The best order of 8 unequal ions on a ring

8 classical particles move on a circle of radius 1: 5 of kind A (charge q = 2), 2 of kind B (charge q = 3) and 1 of kind C (charge q = 9). A pair at chord distance r adds qq′/r. Find the order in the ground state, and enclose its energy E₀.

Bounds, including the cost of other orders, are rounded outwards (lower ones down, upper ones up), and the closest rival's energy down and its slack up. Percentages come from the printed bounds.

Clusters first. Each pair is best off diametrically opposite, which gives AA 10 × 2, AB 10 × 3, AC 5 × 9, BB 1 × 4.5, BC 2 × 13.5. So E₀ ≥ 126.5. The sum of a triple's three such pair energies has the minimum (certified as below) AAA 6.928 (×10), AAB 9.206 (×20), AAC 22.265 (×10), ABB 12.079 (×5), ABC 28.524 (×10), BBC 35.587 (×1). Each pair lies in 6 triples, and dividing the total by 6 gives E₀ ≥ 142.87. The 70 clusters of 4, divided by 15, give 155.92. The 56 clusters of 5, divided by 20, give 166.91.

In a fixed cyclic order a pair's angle θ stays between 0 and 2π, and with r = 2 sin(θ/2) its energy has a second derivative of at least (1/8)qq′. Under shifts δ with Σqδ = 0, the pairs' Taylor terms ½ × (1/8)qq′(δ − δ′)² add up to (25/16)Σqδ², as Σq = 25. So trial angles with net torques G (per radian) bound their whole order by E ≥ E_trial − Σ (4/25)G²/q. Take AABABAAC at 0, 35.9, 76, 115.8, 155.6, 195.7, 231.6, 295.8 degrees. For each later particle, a row gives the distance, the pair energy and the torque on that particle, each calculated from the angles.
A₁ | 0.616, 6.489568, 10.016 | 1.231, 4.8728077, 3.118 | 1.694, 2.3609352, 0.741 | 1.955, 3.0693178, 0.332 | 1.981, 2.0189192, −0.139 | 1.801, 2.2214354, −0.537 | 1.063, 16.9364397, −13.499
A₂ | 0.686, 8.7504363, 11.988 | 1.284, 3.1146881, 1.859 | 1.729, 3.4693574, 1.008 | 1.969, 2.0314815, 0.181 | 1.981, 2.0189192, −0.139 | 1.533, 11.7400734, −4.917
B₃ | 0.681, 8.8136905, 12.174 | 1.28, 7.030045, 4.219 | 1.729, 3.4693574, 1.008 | 1.955, 3.0693178, 0.332 | 1.881, 14.3573014, −2.599
A₄ | 0.681, 8.8136905, 12.174 | 1.284, 3.1146881, 1.859 | 1.694, 2.3609352, 0.741 | 2, 9, 0
B₅ | 0.686, 8.7504363, 11.988 | 1.231, 4.8728077, 3.118 | 1.881, 14.3573014, 2.599
A₆ | 0.616, 6.489568, 10.016 | 1.533, 11.7400734, 4.917
A₇ | 1.063, 16.9364397, 13.499
particle | G | slack
A₁ | −0.032 | 8.2×10⁻⁵
A₂ | 0.036 | 0.00010
B₃ | −0.028 | 4.2×10⁻⁵
A₄ | 0 | 0
B₅ | 0.028 | 4.2×10⁻⁵
A₆ | −0.036 | 0.00010
A₇ | 0.032 | 8.2×10⁻⁵
C₈ | 0 | 0
The rows' pair energies sum to 37.969423 + 31.1249559 + 36.7397121 + 23.2893138 + 27.9805454 + 18.2296414 + 16.9364397. The minimum for AABABAAC is therefore in [192.26958, 192.27004].

trial for AABABAAC | lower | upper | gap/E₀
equal spacing | 125 | 200 | 39%
equilibrium rounded to 5° | 192.05 | 192.29 | 0.12%
equilibrium rounded to 1° | 192.2618 | 192.2711 | 0.0048%
equilibrium rounded to 0.1° | 192.26958 | 192.27004 | 0.00024%
Measured from the final upper bound, the cluster bounds leave 34%, 26%, 19% and 13%.

The closest rival, AAABBAAC, taken at 0, 35.6, 70.2, 109.9, 155.5, 195.8, 231.8, 296, has the torques −0.012, 0.057, −0.047, 0.03, 0.019, −0.017, −0.015, −0.013, so it can't go below its energy less its slack, 192.2971 − 0.0006 = 192.2965. Certifying all 12 orders (up to rotation and reflection) at their equilibria, in interval arithmetic, took 0.01 s.
rank | order | spacings, each to the nearest degree | E, at least
1 | AABABAAC | 36, 40, 40, 40, 40, 36, 64, 64 | 192.27000
2 | AAABBAAC | 36, 35, 40, 46, 40, 36, 64, 64 | 192.2971
3 | AAABABAC | 36, 34, 40, 40, 40, 42, 65, 64 | 192.3225
4 | AABAABAC | 36, 40, 39, 34, 40, 42, 65, 64 | 192.3328
5 | AAAABBAC | 36, 34, 34, 40, 46, 42, 65, 64 | 192.382
6 | AAABACAB | 34, 34, 40, 42, 65, 65, 42, 40 | 192.404
7 | AAABAABC | 36, 34, 39, 39, 35, 41, 72, 64 | 192.539
8 | AAABAACB | 34, 34, 39, 40, 36, 64, 72, 41 | 192.558
9 | AAAABABC | 35, 34, 34, 39, 40, 41, 72, 64 | 192.562
10 | AAAABACB | 34, 34, 34, 40, 42, 65, 72, 41 | 192.633
11 | AAAAABBC | 35, 34, 34, 34, 40, 47, 72, 64 | 192.659
12 | AAAAABCB | 34, 34, 34, 34, 41, 72, 72, 41 | 192.865
The first equilibrium's energy is at most 192.27001. So 192.27000 ≤ E₀ ≤ 192.27001, and the ground state is AABABAAC. Any inequivalent order costs at least 0.027 more, about 0.014% of E₀.